A donor in an oblate valley and a magnetic field

The masses along x, y and z are 1, 1 and 0.5. In effective atomic units H = ½(p_x + A_x)² + ½(p_y + A_y)² + p_z² − 1/r, with A = 0.1(−y, x, 0) for a field B = 0.2. Enclose E, the lowest level with L_z = m = 0 and odd parity under z → −z, in the 3D continuum.

Bounds are rounded outwards (lower ones down, upper ones up), and each ε up to which W ≥ 0 is proved is rounded down. Gaps and percentages come from the printed numbers.

Without the attraction the spectrum starts at E₀ = 0.1, the lowest Landau level.

Lowering every inverse mass to 1 and dropping the harmonic term leaves a Coulomb level with n = 2, so E ≥ −1/(2·1·2²) ≥ −0.1250. The kinetic energy contains ½(p_x² + p_y² + p_z²) and ½p_z². Each can take part of the charge, as a Coulomb problem in 3 and 1 dimensions with n ≥ 2 and 1. Shares in the ratio 4 : 1 give E ≥ −1/10 ≥ −0.1000. From above, the trial function r e^(−λr) with nℓ = 2p has ⟨H⟩ = 0.8λ² − 0.5λ + 0.015/λ², and λ = 0.48 gives E ≤ 0.0095.

To prove E ≥ ε, show that H − ε has no negative eigenvalue. For a share t of the kinetic energy, write H − ε = [t(p² + λ²)/2 − 1/r] + W. The bracket is diagonal in the Sturmians, which are Coulomb functions with the common exponent λ and ⟨1/r⟩ = 1. Its entries are tλn − 1, with n = radial nodes + ℓ + 1, so only the first few are negative. W is a sum of squares ‖Xψ‖². Projecting each Xψ on a few Sturmians can only lower it, and leaves a finite matrix (Bazley–Fox).

Take t = 1, λ = 0.35 and ε = −0.0613, so that W = 0.005(x² + y²) + 0.5p_z² + 0.00005. Drop the last term, which is positive. Let c₁ to c₈ be ψ's coefficients on (nℓ) = 2p, 3p, 4p, 4f, 5p, 5f, 6p, 6f. The bracket is nonnegative on all others, and on these it gives
  −0.3c₁² + 0.05c₂² + 0.4c₃² + 0.4c₄² + 0.75c₅² + 0.75c₆² + 1.1c₇² + 1.1c₈².
Projected on n ≤ 4, the term in x² + y² adds
  0.6997(c₁ − (3/2)c₂ + (3√10/10)c₃ − (2√10/5)c₄ − (√5/10)c₅ + (√5/5)c₆)²
  + 1.224(c₂ − (3√10/5)c₃ + (8√10/35)c₄ + (3√5/5)c₅ − (22√5/35)c₆ − (2√35/35)c₇ + (6√10/35)c₈)².
The term in p_z² adds
  0.2056(c₁ + (33/74)c₂ − (8√10/185)c₃ − 0.6154c₄ − (6√5/185)c₅ − (18√5/185)c₆)²
  + 0.2341(c₂ + (7√10/55)c₃ + (2√10/165)c₄ − (4√5/55)c₅ − (12√5/55)c₆)²
  + 0.2005(c₃ + (2/21)c₄ + (√2/2)c₅ + (4√2/21)c₆)²
  + 0.1000(c₄ + (√2/4)c₆)²
  + 0.08750(c₅)²
  + 0.08750(c₆)².
The sum has the diagonal 0.605, 3.12, 5.68, 2.34, 3.18, 3.49, 1.24, 1.46. Eliminating c₈ down to c₁ gives the pivots 1.46, 1.21, 2.73, 1.56, 1.55, 1.31, 0.763, 0.023. With no negative pivots, E ≥ −0.0613.

Now every square is projected on n ≤ N + 1 and ℓ ≤ max ℓ + 1. The upper bound is Rayleigh–Ritz's on n ≤ N, with its own λ, and both are checked in interval arithmetic.
N | max ℓ | functions | λ | t | lower | upper | gap/binding | seconds, given λ
2 | 1 | 1 | 0.55 | 0.56 | −0.042 | 0.010 | 0.41 | 0.06
3 | 2 | 2 | 0.7 | 0.4 | −0.039 | 0.005 | 0.35 | 0.05
4 | 3 | 4 | 0.65 | 0.41 | −0.0297 | −0.0211 | 0.068 | 0.06
6 | 5 | 9 | 0.65 | 0.4 | −0.02758 | −0.0259 | 0.013 | 0.06
8 | 7 | 16 | 0.8 | 0.3 | −0.027234 | −0.02688 | 0.0028 | 0.07
11 | 10 | 30 | 0.8 | 0.3 | −0.027152 | −0.027086 | 5.2e-4 | 0.07
15 | 14 | 56 | 1 | 0.21 | −0.02713841 | −0.0271347 | 2.9e-5 | 0.07
21 | 18 | 108 | 1.2 | 0.15 | −0.027137665 | −0.02713744 | 1.8e-6 | 0.1
29 | 22 | 198 | 1.5 | 0.1 | −0.027137626 | −0.027137609 | 1.3e-7 | 0.2
The binding energy obeys 0.127137609 ≤ E₀ − E ≤ 0.127137626, and relative gaps use its lower end. The earlier lower bounds fall short of the best upper one by 77% (heaviest mass), 57% (split charge) and 27% (the worked projection).

At N = 15 and ε = −0.02713841, W = 0.395|p_x − ip_y − 0.1i(x − iy)|² + 0.00105(x² + y²) + 0.895p_z² + 0.00113841. Without the term in |p_x − ip_y − 0.1i(x − iy)|², the bound is −0.043; without x² + y², the bound is −0.0355; without p_z², the bound is −0.27.

Keeping only the lowest angular momenta, at N = 15 and the same λ, with t searched afresh:
max ℓ | its weight in ψ at N = 29 (uncertified) | lower | upper
1 | 0.8564 | −0.0363 | 0.004
3 | 0.1237 | −0.0287 | −0.0218
5 | 0.0168 | −0.02741 | −0.0260
7 | 0.0025 | −0.027189 | −0.02691
9 | 4.2e-4 | −0.027149 | −0.027087

At N = 15 and λ = 1, a small t leaves more Sturmians with tλn < 1, and a large t makes W ≥ 0 fail sooner:
t | 1/(tλ) | W ≥ 0 is proved up to ε = | lower
0.02 | 50.0 | 0.0880 | none found
0.05 | 20.0 | 0.0700 | none found
0.1 | 10.0 | 0.0400 | −0.02713844
0.21 | 4.76 | −0.0260 | −0.02713841
0.41 | 2.44 | −0.1460 | −0.147

The best Ritz function's moments (uncertified), with the first trial's in brackets, are ⟨1/r⟩ ≈ 0.207 (0.240), ⟨x² + y²⟩ ≈ 7.63 (13.0), ⟨z²⟩ ≈ 35.3 (19.5), ⟨p_x² + p_y²⟩ ≈ 0.135 (0.0922) and ⟨p_z²⟩ ≈ 0.0741 (0.138).

Other levels, bounded the same way:
sector | level | lower | upper | level − E ≥ | ≤
m = 0, even in z | 1 | −0.37820 | −0.37818 | −0.35107 | −0.35104
m = −1, even in z | 1 | −0.12425 | −0.12423 | −0.09712 | −0.09709
m = −1, odd in z | 1 | 0.00125 | 0.00127 | 0.02838 | 0.02841

The sector's lowest level of H + gp_z² is concave in g, and its slope is the mean ⟨p_z²⟩. So the chords between lower bounds at ±g and E ≤ −0.027137609 enclose that mean.
g | lower at g | lower at −g | mean ≥ | ≤
0.3 | −0.008634427 | −0.055315318 | 0.061 | 0.094
0.03 | −0.024959785 | −0.029406765 | 0.0725 | 0.0757
0.003 | −0.026915837 | −0.027360328 | 0.07392 | 0.07424